Seven strictly correlated electrons in a Gaussian cloud with a dome-shaped core

In continuous three-dimensional space, seven electrons have a density ρ that is the sum of a part ∝ (1 − r²/4)² for r < 2, holding 2, and a part ∝ exp(−r²/4), holding 5. Pairs at distance d repel with w = 1/d. V is the least mean repulsion of any plan, a joint distribution of the 7 positions with density ρ.

Bounds on V are rounded outwards (lower ones down, upper ones up), and percentages come from the printed numbers unless stated otherwise. Each ⟨1/r⟩_k is rounded up.

A simple plan puts electron k in the k-th concentric shell of unit charge, in a random direction. By Newton's theorem it sees the inner ones as central charges, so V ≤ Σ(k − 1)⟨1/r⟩_k ≤ 1·0.920 + 2·0.719 + 3·0.581 + 4·0.462 + 5·0.370 + 6·0.277 ≤ 9.47.

Upper bounds. The mean number N(r) within r is 1, 2, … at r = 0.929, 1.25, 1.55, 1.93, 2.43, 3.05. Cut ρ into 1400 thin shells of equal weight, deal them into 200 equally likely configurations, optimize each one's angles and rotate it at random. Placing electrons at N(r) = t, 1 + t, 2 + t, … for 0 < t < 1 gives V ≤ 7.7745, the zigzag t, 2 − t, 2 + t, 4 − t, 4 + t, … gives 7.7314, and annealing the deal gives 7.7242 (4 s).

Lower bounds. Suppose w ≥ g = u(r) + u(r′) + Σ_{l≤L} K_l(r, r′) P_l(cos θ) at all radii and mutual angles θ, where each kernel K_l is positive semidefinite. Summed over all pairs and self-pairs, its term is a sum of squared multipole moments, which average at least those of ρ (zero for l > 0). So V ≥ 6∫ρu + ½∬ρρK₀ − ½Σ∫ρK_l(r, r). A semidefinite program finds g in 18 radial splines, and interval arithmetic checks it everywhere, lowering it slightly where needed. Gaps to the best plan are relative to its repulsion:
L | unknowns | V ≥ | gap | time | g at r = r′ = 1.7
0 | 171 | 6.1296 | 21% | 5 s | 0.294
1 | 342 | 7.5833 | 1.8% | 6 s | 0.412 + 0.161 cos θ
2 | 513 | 7.7160 | 0.11% | 5 s | 0.444 + 0.207 cos θ + 0.057 P₂
3 | 684 | no gain | 0.11% | 8 s | 0.444 + 0.207 cos θ + 0.057 P₂
4 | 855 | 7.7161 | 0.10% | 10 s | 0.444 + 0.206 cos θ + 0.056 P₂
Terms of g under 0.0005 in size are left out.

So 7.7161 ≤ V ≤ 7.7242. What follows is uncertified. In the best plan, multipole fluctuations account for 3% of the unrounded gap (l = 0), 34% (l = 1) and 13% (l = 2). The rest is any other l, w − g on the plan's pairs, and discretization.

The bound's derivative approximates the Kantorovich potential v = δV/δρ; a trap −v would balance the repulsion. The last three columns are averages over the best plan, for an electron at r and for the count within r:
r | N(r) | ρ | v − v(4.1) | r² × outward force | distance to nearest neighbour | count's variance
0.52 | 0.21 | 0.33 | 2.05 | 0.15 | 1.7 | 0.16
0.76 | 0.59 | 0.29 | 1.90 | 0.40 | 1.7 | 0.24
1 | 1.20 | 0.23 | 1.73 | 0.79 | 1.7 | 0.16
1.2 | 1.84 | 0.19 | 1.57 | 1.16 | 1.8 | 0.27
1.4 | 2.51 | 0.14 | 1.41 | 1.57 | 1.8 | 0.94
1.6 | 3.16 | 0.093 | 1.26 | 1.97 | 1.9 | 0.95
1.9 | 3.93 | 0.048 | 1.04 | 2.53 | 2.0 | 0.10
2.2 | 4.55 | 0.033 | 0.836 | 3.04 | 2.2 | 0.67
2.5 | 5.14 | 0.024 | 0.657 | 3.48 | 2.4 | 0.95
2.9 | 5.80 | 0.014 | 0.450 | 3.96 | 2.8 | 0.43
3.4 | 6.39 | 0.0062 | 0.236 | 4.43 | 3.1 | 0.24
4.1 | 6.81 | 0.0017 | 0 | 4.88 | 3.5 | 0.15

How closely the rounded series for g follow w at r = r′ = 1.7:
θ | w | L = 1 | L = 2 | L = 4
15° | 2.253 | 0.568 | 0.695 | 0.693
30° | 1.136 | 0.551 | 0.659 | 0.657
45° | 0.769 | 0.526 | 0.605 | 0.604
60° | 0.588 | 0.493 | 0.540 | 0.540
75° | 0.483 | 0.454 | 0.475 | 0.475
90° | 0.416 | 0.412 | 0.416 | 0.416
105° | 0.371 | 0.370 | 0.368 | 0.368
120° | 0.340 | 0.332 | 0.333 | 0.334
150° | 0.304 | 0.273 | 0.300 | 0.301
180° | 0.294 | 0.251 | 0.294 | 0.294

Each program's dual is a relaxed pair distribution. In any plan 7 + 2⟨Σ_{i<j} P_l(cos θ)⟩ is a mean square, but these distributions need to keep it nonnegative only for l ≤ L:
l | L = 1 | L = 2 | L = 4 | plan
1 | 0.3 | 0.3 | 0.3 | 0.6
2 | −9 | 1.1 | 1.1 | 0.5
3 | 16 | 2.1 | 1.9 | 1.2
4 | 14 | 20 | 19 | 20
5 | 0.2 | 1.2 | 0.6 | 1.9
6 | 5 | 11 | 11 | 9

Some of the plan's configurations, as radii and angles from the outermost, with their repulsion before rounding:
3.3 at 0°, 2.2 at 94°, 2.0 at 92°, 1.9 at 90°, 1.7 at 88°, 1.3 at 179°, 0.41 at 16°: repulsion 7.90
3.6 at 0°, 2.4 at 101°, 2.4 at 101°, 1.6 at 83°, 1.6 at 83°, 1.2 at 176°, 0.60 at 38°: repulsion 7.78
4.2 at 0°, 2.3 at 103°, 2.3 at 103°, 1.6 at 83°, 1.6 at 82°, 0.99 at 175°, 0.72 at 32°: repulsion 7.69
3.8 at 0°, 2.8 at 112°, 2.5 at 107°, 1.5 at 78°, 1.3 at 74°, 1.0 at 172°, 0.81 at 53°: repulsion 7.64
3.3 at 0°, 3.1 at 115°, 2.8 at 108°, 1.3 at 77°, 1.2 at 71°, 1.1 at 171°, 0.89 at 66°: repulsion 7.61